NO¹⁴⁺ at a bond length of 0.4, lowest π state: a lower bound from the local energy, built term by term

An electron moves around two fixed nuclei on the z axis: A, of charge 8, at z = −0.2, and B, of charge 7, at z = 0.2. Its distances are a from A and b from B. E is the lowest level with angular momentum 1 about the z axis. In atomic units, without the constant Coulomb energy between A and B,
  H = −∇²/2 + V, with V = −8/a − 7/b.
A large variational calculation gives E ≈ −21.7680 (computed), and the continuum for this symmetry starts at 0. The task is to prove a lower bound without a basis set.

The configurations are |a − b| ≤ 0.4 ≤ a + b. Let c = (a² + b² − 0.16)/(2ab), the cosine of the angle between the directions to A and B. The lowest state is unique and has no nodes beyond those that its symmetry forces, so it is χ times a function of a and b, where χ = x + iy. As ∇²χ = 0, ∇²(χf) = χΔf, where Δf = ∇²f + 2∇χ·∇f/χ. Then
  |∇a|² = 1, |∇b|² = 1, ∇a·∇b = c, Δa = 4/a, Δb = 4/b.

The local energy of φ = χ exp(−S) is
  W = Hφ/φ = V + ΔS/2 − |∇S|²/2.
For any state ψ of this form, integration by parts gives ⟨ψ|H − W|ψ⟩ = ∫|∇ψ − ψ∇φ/φ|²/2 ≥ 0, so E ≥ inf W (Barta's inequality). Here S must be finite inside the region. It may have cusps, but no kink across a surface, which would add a delta function to W. W is concave in the coefficients of S, so optimizing them is a convex problem with one constraint for each configuration, and only a few constraints are active. Adding a multiple of f to S changes W at the rate Δf/2 − ∇S·∇f. It can raise the best bound by at most its coefficient times the sum of these rates, weighted by the active constraints' Lagrange multipliers. Limits are for ε → 0⁺. Where W diverges, the constraint is that its leading coefficient is not negative, and the rates are those of that coefficient. The rates use the printed coefficients. Multipliers and optimized values are only computed. The multipliers add up to 1, apart from those where W diverges, and negligible ones are left out. “Proved” means that W ≥ the bound, with its denominators cleared, was verified rigorously for all configurations by Bernstein subdivision. Proved bounds are rounded down, and the gaps and their percentages come from the bounds and E as printed.

Start with S = αa + βb, for which
  W = 2(α − 4)/a + (2β − 7)/b − α²/2 − β²/2 − αβc.
With β = 3.5 and α = 4, E ≥ −28.2 is proved, which leaves a gap of 6.4 to the computed E.
At the optimum, the active constraints are:
  (1) a = 0.5, b = 0.9 (on the axis, on the side of A): W = −α²/2 − αβ − β²/2 + 4α + 20β/9 − 214/9, multiplier 1
  (2) a = 0.4 + ε, b = ε (at B): εW → 2β − 7, multiplier 2.6
  (3) a = ε, b = 0.4 + ε (at A): εW → 2α − 8, multiplier 1.8
Constraint (1) lies on a = b − 0.4, where
  W = (2β − 7)/b − (α + β)²/2 + 10(α − 4)/(5b − 2).

Each new term comes from a scan of simple ones, with constants sized from the variational wave function. Every candidate in turn is added, with all the coefficients roughly optimized, and one is picked by how much of the gap it closes, with a penalty for a long Δf. The other candidates shown are sampled afterwards, favouring those that gain, but leaving out any that beat it or nearly tie. Pairs of the candidates shown are tried too, though some may be skipped. A pair is kept only if it looks clearly better than those tried that include the term picked and have no tiny coefficient. The search also tries dropping a term that it added earlier, or changing any constant in it. These tries are reported only when they are adopted.

Round 1. About 50 candidates are tried for a term γf, including these:
  f = ln(1.4 − a + b), Δf = −4/(a(1.4 − a + b)) + 4/(b(1.4 − a + b)) + 2(c − 1)/(1.4 − a + b)².
  f = a²/(0.2 + a), Δf = 10/(0.2 + a) − 8a/(0.2 + a)² + 2a²/(0.2 + a)³.
  f = ln(0.1 + a²), Δf = 10/(0.1 + a²) − 4a²/(0.1 + a²)².
  f = (a − b)², Δf = 20 − 8a/b − 8b/a − 4c.
  f = b²/(0.1 + b²), Δf = 100(1 + 2b²)/(1 + 10b²)³.
One more from the sample is left out, because its weighted sum of rates is unreliable.
With all the coefficients optimized again:
  f | rates at (1), (2), (3) | weighted sum | best γ | bound
  ln(1.4 − a + b) | −0.99, 2, −1.1 | 2.2 | 5.1 | −22.4
  a²/(0.2 + a) | −3.1, 0, 0 | −3.1 | no gain (meaning under about 1% of what is left to gain)
  ln(0.1 + a²) | −11, 0, 0 | −11 | no gain
  (a − b)² | −1.4, −1.6, −1.6 | −8.4 | −1.2 | −22.2
  b²/(0.1 + b²) | −1.5, 0, 0 | −1.5 | no gain
Keep (a − b)², so that S = αa + βb + γ(a − b)².
With γ = −1.15, β = 2.8 and α = 3.38, E ≥ −22.16 is proved, which leaves a gap of 0.39.
At the optimum, the active constraints are:
  (1) a = 0.347, b = 0.493 (on the side of A): multiplier 0.74
  (2) a = 0.557, b = 0.282 (on the side of B): multiplier 0.26

Round 2. About 45 candidates are tried for a term δf, including these:
  f = ln(0.3 + a + b), Δf = 4/(a(0.3 + a + b)) + 4/(b(0.3 + a + b)) − 2(1 + c)/(0.3 + a + b)².
  f = b²/(0.3 + b²), Δf = 300(3 + 2b²)/(3 + 10b²)³.
  f = (a − b)⁶, Δf = 24(a − b)⁵/a − 24(a − b)⁵/b + 60(1 − c)(a − b)⁴.
  f = b²/(2 + b), Δf = 10/(2 + b) − 8b/(2 + b)² + 2b²/(2 + b)³.
  f = 1/(a + b), Δf = −4/(a(a + b)²) − 4/(b(a + b)²) + 4(1 + c)/(a + b)³.
With all the coefficients optimized again:
  f | rates at (1), (2) | weighted sum | best δ | bound
  ln(0.3 + a + b) | −1.3, −1.3 | −1.3 | −0.28 | −21.81
  b²/(0.3 + b²) | −1.4, 2.3 | −0.44 | −0.27 | −22.07
  (a − b)⁶ | 0.0050, 0.015 | 0.0076 | no gain
  b²/(2 + b) | 0.038, 0.72 | 0.22 | 0.71 | −22.03
  1/(a + b) | 5.4, 5.9 | 5.5 | 0.035 | −21.97
Keep ln(0.3 + a + b), so that S = αa + βb + γ(a − b)² + δ ln(0.3 + a + b).
With δ = −0.279, γ = −1.13, β = 3.013 and α = 3.59, E ≥ −21.81 is proved, which leaves a gap of 0.042.
At the optimum, the active constraints are:
  (1) a = 0.314, b = 0.46 (on the side of A): multiplier 0.66
  (2) a = 0.528, b = 0.254 (on the side of B): multiplier 0.24
  (3) a = 1/ε, b = 1/ε + 0.4 (far away, on the axis, on the side of A): W → −α²/2 − αβ − β²/2, multiplier 0.1

Round 3. About 40 candidates are tried for a term ηf, including these:
  f = a/(0.5 + b), Δf = 4/(a(0.5 + b)) − 4a/(b(0.5 + b)²) − 2c/(0.5 + b)² + 2a/(0.5 + b)³.
  f = a²/(2 + a), Δf = 10/(2 + a) − 8a/(2 + a)² + 2a²/(2 + a)³.
  f = (a − b)³, Δf = −12a²/b + 48a + 12b²/a − 48b − 12ac + 12bc.
  f = ln(0.7 + a − b), Δf = 4/(a(0.7 + a − b)) − 4/(b(0.7 + a − b)) + 2(c − 1)/(0.7 + a − b)².
  f = (a − b)⁵, Δf = 20(a − b)⁴/a − 20(a − b)⁴/b + 40(1 − c)(a − b)³.
With all the coefficients optimized again:
  f | rates at (1), (2), (3) | weighted sum | best η | bound
  a/(0.5 + b) | 1.3, −4.1, 0 | −0.13 | no gain
  a²/(2 + a) | 0.69, −0.21, −6.6 | −0.26 | −0.019 | −21.805
  (a − b)³ | −0.33, −0.35, 0 | −0.30 | −0.089 | −21.795
  ln(0.7 + a − b) | 1.0, −4.3, 0 | −0.37 | −0.071 | −21.785
  (a − b)⁵ | −0.027, 0.021, 0 | −0.013 | −0.54 | −21.804
Keep ln(0.7 + a − b), so that S = αa + βb + γ(a − b)² + δ ln(0.3 + a + b) + η ln(0.7 + a − b).
With η = −0.07, δ = −0.28, γ = −1.196, β = 2.919 and α = 3.6816, E ≥ −21.7859 is proved, which leaves a gap of 0.018.
At the optimum, the active constraints are:
  (1) a = 0.308, b = 0.468 (on the side of A): multiplier 0.5
  (2) a = 0.487, b = 0.292 (on the side of B): multiplier 0.38
  (3) a = 1/ε, b = 1/ε + 0.4 (far away, on the axis, on the side of A): W → −α²/2 − αβ − β²/2, multiplier 0.1
  (4) a = 0.18, b = 0.58 (on the axis, on the side of A): multiplier 0.02

Round 4. About 40 candidates are tried for a term ζf, including these:
  f = a², Δf = 10. It makes ε²W → −2ζ² at a = 1/ε + 0.4, b = 1/ε, so ζ = 0.
  f = ab/(1 + ab), Δf = −(4 − 125a² − 4ab − 125b² − 25a³b − 25ab³)/(25ab(1 + ab)³).
  f = a/(0.5 + b).
  f = ab/(a + b), Δf = −4(2ab − 25a⁴ − 25a³b − 25ab³ − 25b⁴)/(25ab(a + b)³).
  f = a²/(2 + a).
One more from the sample is left out, because its weighted sum of rates is unreliable.
With all the coefficients optimized again:
  f | rates at (1), (2), (3), (4) | weighted sum | best ζ | bound
  ab/(1 + ab) | 0.62, 0.73, 0, 2.4 | 0.64 | 0.0096 | −21.7799
  a/(0.5 + b) | 1.39, −2.24, 0, 4.36 | −0.069 | no gain
  ab/(a + b) | 0.20, 0.36, −3.3, 2.4 | −0.045 | −0.0095 | −21.7853
  a²/(2 + a) | 0.71, 0.048, −6.6, 1.2 | −0.26 | −0.016 | −21.7826
Keep ab/(1 + ab), so that S = αa + βb + γ(a − b)² + δ ln(0.3 + a + b) + η ln(0.7 + a − b) + ζab/(1 + ab).
With ζ = 0.01, η = −0.07, δ = −0.283, γ = −1.194, β = 2.9183 and α = 3.681, E ≥ −21.7802 is proved, which leaves a gap of 0.012.

In all, S = 3.681a + 2.9183b − 1.194(a − b)² − 0.283 ln(0.3 + a + b) − 0.07 ln(0.7 + a − b) + 0.01ab/(1 + ab)
gives E ≥ −21.7802. The gap is 0.19% of the first one, and 0.056% of the binding energy. Optimized, all the terms give −21.7799, and leaving out one that was added earlier would give:
  without (a − b)²: −22.61
  without ln(0.3 + a + b): −21.920
  without ln(0.7 + a − b): −21.802